Cutting a C₂₂H₁₂ dianion with two pentagons and four hexagons into fragments: lower bounds in the Hubbard model

The neutral parent is C₂₂H₁₂, with the SMILES C1=CC2=CC=CC3=C2C(=C1)C1=CC2=C4C(=CC=CC4=C13)C=C2. Its 22 carbons, numbered in that order, have one π orbital each, and the 27 bonds are 1–2–…–10, 11–12–…–20, 21–22, 1–10, 3–8, 7–20, 9–11, 11–20, 13–22, 14–19 and 15–21. The Hamiltonian is H = −t Σ hᵢⱼ + U Σ nᵢ↑nᵢ↓, where hᵢⱼ = Σσ (c†ᵢσ cⱼσ + h.c.) hops along a bond. Here t = 1 and U = 4, so energies are in units of t.

We bound E₀, the lowest energy of this finite lattice model with 24 π electrons, using interacting pieces of at most six atoms.

Bounds are rounded outwards (lower ones down, upper ones up). Gaps and percentages come from the printed numbers.

From above, the best determinant found, which breaks spin symmetry with |n↑ − n↓| up to 0.76, gives −6.312 and a matrix-product state of bond dimension 300 gives E₀ ≤ −9.562, with a hopping energy of −26.0. For a lower bound, put xᵢ = nᵢ − 1 and qᵢ = xᵢ²/2. Since Σxᵢ = 2, the on-site terms equal 4Σqᵢ + 4, and any multiple μ(Σxᵢ − 2) can be subtracted. If H is cut into pieces, E₀ is at least the sum of their lowest eigenvalues, each taken over all electron numbers N and spins S (Anderson's bound).

Start with the bonds. Each term is shared equally among those of the 27 pieces that contain it. Here μ = 2.4, which leaves a constant of 8.8. Like pieces share a row.

piece | how many | N, S | energy ≥
−h₁₂ + 2(q₁ + q₂) − 1.2(x₁ + x₂) | 7 | 2, 0 | −1.237
−h₂₃ + 2q₂ + (4/3)q₃ − 1.2x₂ − 0.8x₃ | 10 | 2, 0 | −1.350
−h₃₈ + (4/3)(q₃ + q₈) − 0.8(x₃ + x₈) | 10 | 2, 0 | −1.442

So E₀ ≥ 8.8 − 7×1.237 − 10×1.350 − 10×1.442 = −27.779. The pieces' ground states disagree: ⟨q₂⟩ is 0.138 in {1, 2} but 0.158 in {2, 3} (the trial state has 0.117). Moving a little of a term to the piece where it contributes the higher energy raises the sum.

The next table tunes the shares, then adds a free-electron piece that spans the whole graph (its minimum is −Σ|one-electron levels|), and then lets overlapping pieces trade terms Sᵢ·Sⱼ, xᵢxⱼ and longer hops that cancel in the sum. Each entry has its own tuned μ.

pieces | how many | atoms in each | equal | tuned | free piece | trades | gap/hopping energy | seconds
bonds | 27 | 2 | −27.64 | −27.40 | −18.95 | −18.95 | 36% | 6.4
stars (an atom and its neighbours) | 22 | 3–4 | −15.07 | −13.32 | −13.32 | −13.13 | 14% | 13
connected triples | 42 | 3 | −17.91 | −16.91 | −15.56 | −14.83 | 20% | 25
pentagons and hexagons | 6 | 5–6 | −13.80 | −13.41 | −12.97 | −12.83 | 13% | 21
bonds with all their neighbours | 27 | 4–6 | −14.72 | −12.31 | −12.31 | −11.57 | 7.7% | 180

For the bonds with all their neighbours, the three steps remove 47%, 0% and 14% of the equal shares' gap.

Here is a whole certificate on the pentagons and hexagons, with the shares from the column “free piece” rounded. Here μ = 1.1, which leaves a constant of 6.2. A piece's slack is its mean in the trial state less its bound.

piece | copies | N, S | energy ≥ | slack
−(h₁₂ + h₁,₁₀) − 0.9h₂₃ − 0.4(h₃₈ + h₈₉) − 0.8h₉,₁₀ + 4(q₁ + q₂ + q₁₀) + 2q₃ + 1.4q₈ + 2.1q₉ − 1.1(x₁ + x₂ + x₁₀) − 0.5(x₃ + x₈) − 0.7x₉ | 1 | 7, 1/2 | −2.868 | 0.386
−0.9h₃₄ − 0.4h₃₈ − (h₄₅ + h₅₆) − 0.8h₆₇ − 0.5h₇₈ + 2q₃ + 4(q₄ + q₅ + q₆) + 2.4q₇ + 1.5q₈ − 0.6x₃ − 1.1(x₄ + x₅ + x₆) − 0.8x₇ − 0.5x₈ | 1 | 6, 0 | −2.922 | 0.409
−0.3h₇₈ − 0.4(h₇,₂₀ + h₈₉ + h₁₁,₂₀) − 0.5h₉,₁₁ + 1.6q₇ + 1.1q₈ + 1.9q₉ + 1.8q₁₁ + 2q₂₀ − 0.2x₇ − 0.1x₈ − 0.3(x₉ + x₁₁ + x₂₀) | 1 | 6, 0 | −1.099 | 0.523
−0.8(h₁₁,₁₂ + h₁₂,₁₃) − 0.3(h₁₁,₂₀ + h₁₄,₁₉) − 0.5h₁₃,₁₄ − 0.4h₁₉,₂₀ + 2.2q₁₁ + 4q₁₂ + 2(q₁₃ + q₂₀) + 1.3q₁₄ + 1.5q₁₉ − 0.7(x₁₁ + x₁₃ + x₂₀) − x₁₂ − 0.5(x₁₄ + x₁₉) | 1 | 7, 1/2 | −1.969 | 0.583
−0.3(h₁₃,₁₄ + h₁₄,₁₅) − 0.8(h₁₃,₂₂ + h₁₅,₂₁) − h₂₁,₂₂ + 2q₁₃ + q₁₄ + 1.9q₁₅ + 4(q₂₁ + q₂₂) − 0.3x₁₃ + 0.1x₁₄ − 0.2x₁₅ − 1.1(x₂₁ + x₂₂) | 1 | 6, 0 | −1.980 | 0.326
−0.5(h₁₄,₁₅ + h₁₄,₁₉) − 0.8(h₁₅,₁₆ + h₁₈,₁₉) − (h₁₆,₁₇ + h₁₇,₁₈) + 1.7q₁₄ + 2.1q₁₅ + 4(q₁₆ + q₁₇ + q₁₈) + 2.5q₁₉ − 0.7x₁₄ − 0.8x₁₅ − 1.1(x₁₆ + x₁₇ + x₁₈) − 0.6x₁₉ | 1 | 7, 1/2 | −2.852 | 0.300
−0.1(h₂₃ + h₃₄) − 0.2(h₃₈ + h₆₇ + h₇₈ + h₈₉ + h₉,₁₀ + h₁₁,₁₂ + h₁₂,₁₃ + h₁₃,₁₄ + h₁₃,₂₂ + h₁₄,₁₅ + h₁₄,₁₉ + h₁₅,₁₆ + h₁₅,₂₁ + h₁₈,₁₉) − 0.6(h₇,₂₀ + h₁₉,₂₀) − 0.5h₉,₁₁ − 0.3h₁₁,₂₀ − 0.1(x₇ + x₉ + x₁₁ + x₁₂ + x₁₃ + x₁₅ + x₂₀) | 1 | free | −5.630 | 1.031

So E₀ ≥ 6.2 − 2.868 − 2.922 − 1.099 − 1.969 − 1.980 − 2.852 − 5.630 = −13.120. The slacks add up to 3.558, which is this certificate's gap, and 29% of that lies in the free piece. The best entry in the table of all the cuts gives −11.57 ≤ E₀ ≤ −9.562.